Barta bounds for the 3dσ level of FHe¹⁰⁺ at R = 0.5

An electron in ℝ³ has H = −½Δ − 9/r_A − 2/r_B in atomic units, with A and B fixed 0.5 apart. With ξ = (r_A+r_B)/0.5 and η = (r_B−r_A)/0.5, 3dσ is f(ξ)g(η), where f has no node and g has 2 nodes. We enclose its energy E without any integral.

Bounds are rounded outwards (lower ones down, upper ones up). Gaps come from the printed bounds.

For E = −8p², 2r_Ar_B(H−E) acts on fg as the sum of
X = −(ξ²−1)∂² − 2ξ∂ + p²(ξ²−1) − 5.5ξ and Y = −(1−η²)∂² + 2η∂ + p²(1−η²) − 3.5η.
X's lowest eigenvalue α and Y's third β grow with p and cancel at 3dσ, so α + β ≥ 0 at some p proves E ≥ −8p². Barta's inequality, applied between the nodes, keeps them within the ranges of Xf/f and Yg/g for trial functions with the right numbers of nodes. These ratios have poles unless Xf and Yg vanish at the nodes.

From below, take p = 0.965, t = (ξ−1)/(ξ+1) in [0,1), and f = (ξ+1)^(1.85) e^(−0.965ξ)h(t). Then Xf/f has the term (1.93×2.85 − 5.5)ξ ≥ 0.0005, and the rest is −5.421 − 3.423t − [t(1−t)²h″ + (1 − 2.16t − 2.7t²)h′]/h. Put h = exp(∫v dt) with v = 0.79. That makes the rest
−6.211 − 2.340t + 3.381t² − 0.624t³,
whose turning and end values are −6.211 at t = 0, −6.646 at 0.39 and −5.794 at 1. Adding the ξ term's 0.0005, α ≥ −6.65.
Put g = (η+0.34)(η−0.73)exp(∫v dη) with v = ℓ + (η+0.34)(η−0.73)(−0.01), where ℓ ≈ 0.575 + 0.073η has the least degree that makes Yg vanish at −0.34 and 0.73. Then Yg/g = 0.931 − 3.5η − 0.931η² − (1−η²)(0.410 + 0.069η − 0.006η² − 0.002η³ + 0.0001η⁴) + 2η(0.577 + 0.077η − 0.01η²) − (−6.243 − 2.397η − 0.300η² + 0.04η³), the last bracket coming from differentiating the factor (η+0.34)(η−0.73). That is
6.764 − 0.017η − 0.062η² + 0.010η³ − 0.006η⁴ − 0.002η⁵ + 0.0001η⁶,
whose turning and end values are 6.705 at η = −1, 6.765 at −0.13 and 6.689 at 1. So β ≥ 6.68, α + β ≥ 0.03, and E ≥ −8(0.965)² ≥ −7.45. Here and below, coefficients are shown rounded, but each step and value uses the exact ones.

From above, take p = 0.88, and f = (ξ+1)^(2.12) e^(−0.88ξ)h(t). Then Xf/f has the term (1.76×3.12 − 5.5)ξ ≤ −0.0088, and the rest is −5.851 − 4.494t − [t(1−t)²h″ + (1 − 1.28t − 3.24t²)h′]/h. Put h = exp(∫v dt) with v = 1. That makes the rest
−6.851 − 4.214t + 5.24t² − t³,
whose turning and end values are −6.851 at t = 0, −7.778 at 0.46 and −6.826 at 1. Adding the ξ term's −0.0088, α ≤ −6.83.
Put g = (η+0.34)(η−0.73)exp(∫v dη) with v ≈ 0.575 + 0.073η, which makes Yg vanish at −0.34 and 0.73. Then Yg/g = 0.774 − 3.5η − 0.774η² − (1−η²)(0.404 + 0.084η + 0.005η²) + 2η(0.575 + 0.073η) − (−6.251 − 2.357η − 0.292η²)
= 6.622 − 0.077η + 0.062η² + 0.084η³ + 0.005η⁴,
whose turning and end values are 6.682 at η = −1, 6.684 at −0.90, 6.606 at 0.36 and 6.696 at 1. So β ≤ 6.70, α + β ≤ −0.13, and E ≤ −8(0.88)² ≤ −6.19.

At p = 0.965, α's floor −6.65 becomes −8.85 without the coefficient 0.79. At p = 0.965, β's floor 6.68 becomes 6.18 with the node −0.34 at −0.39, 6.05 with the node −0.34 at −0.29, 4.60 with the node 0.73 at 0.68, 5.15 with the node 0.73 at 0.78 and 6.68 without the coefficient −0.01. Without (ξ+1)^(1.85), Xf/f would fall like −3.57ξ and give no bound.

Tuning p, the nodes and the polynomials in the two exponents, of the listed degrees in t and η, gives these bounds on E. It starts from a fit to the finite-difference results below. The slack is how far the floors lie under α and β at the true p.
degrees | lower | upper | gap/(−E) | slack under α, β | time
0, 2 | −10.1 | −4.6 | 76% | 2, 0.02 | 80 ms
0, 3 | −9.98 | −4.66 | 73% | 2, 0.0008 | 0.1 s
1, 4 | −7.35 | −6.47 | 12% | 0.09, 4×10⁻⁵ | 0.1 s
1, 5 | −7.35 | −6.47 | 12% | 0.09, 9×10⁻⁶ | 0.1 s
2, 6 | −7.278 | −7.200 | 1.1% | 0.03, <10⁻⁶ | 0.1 s
3, 8 | −7.243 | −7.226 | 0.23% | 0.003, <10⁻⁶ | 0.1 s
4, 10 | −7.2400 | −7.2377 | 0.032% | 0.001, <10⁻⁶ | 0.1 s

Finite differences, uncertified, give E ≈ −7.23868 and α = −β ≈ −6.718, with g vanishing at η ≈ −0.340 and 0.731.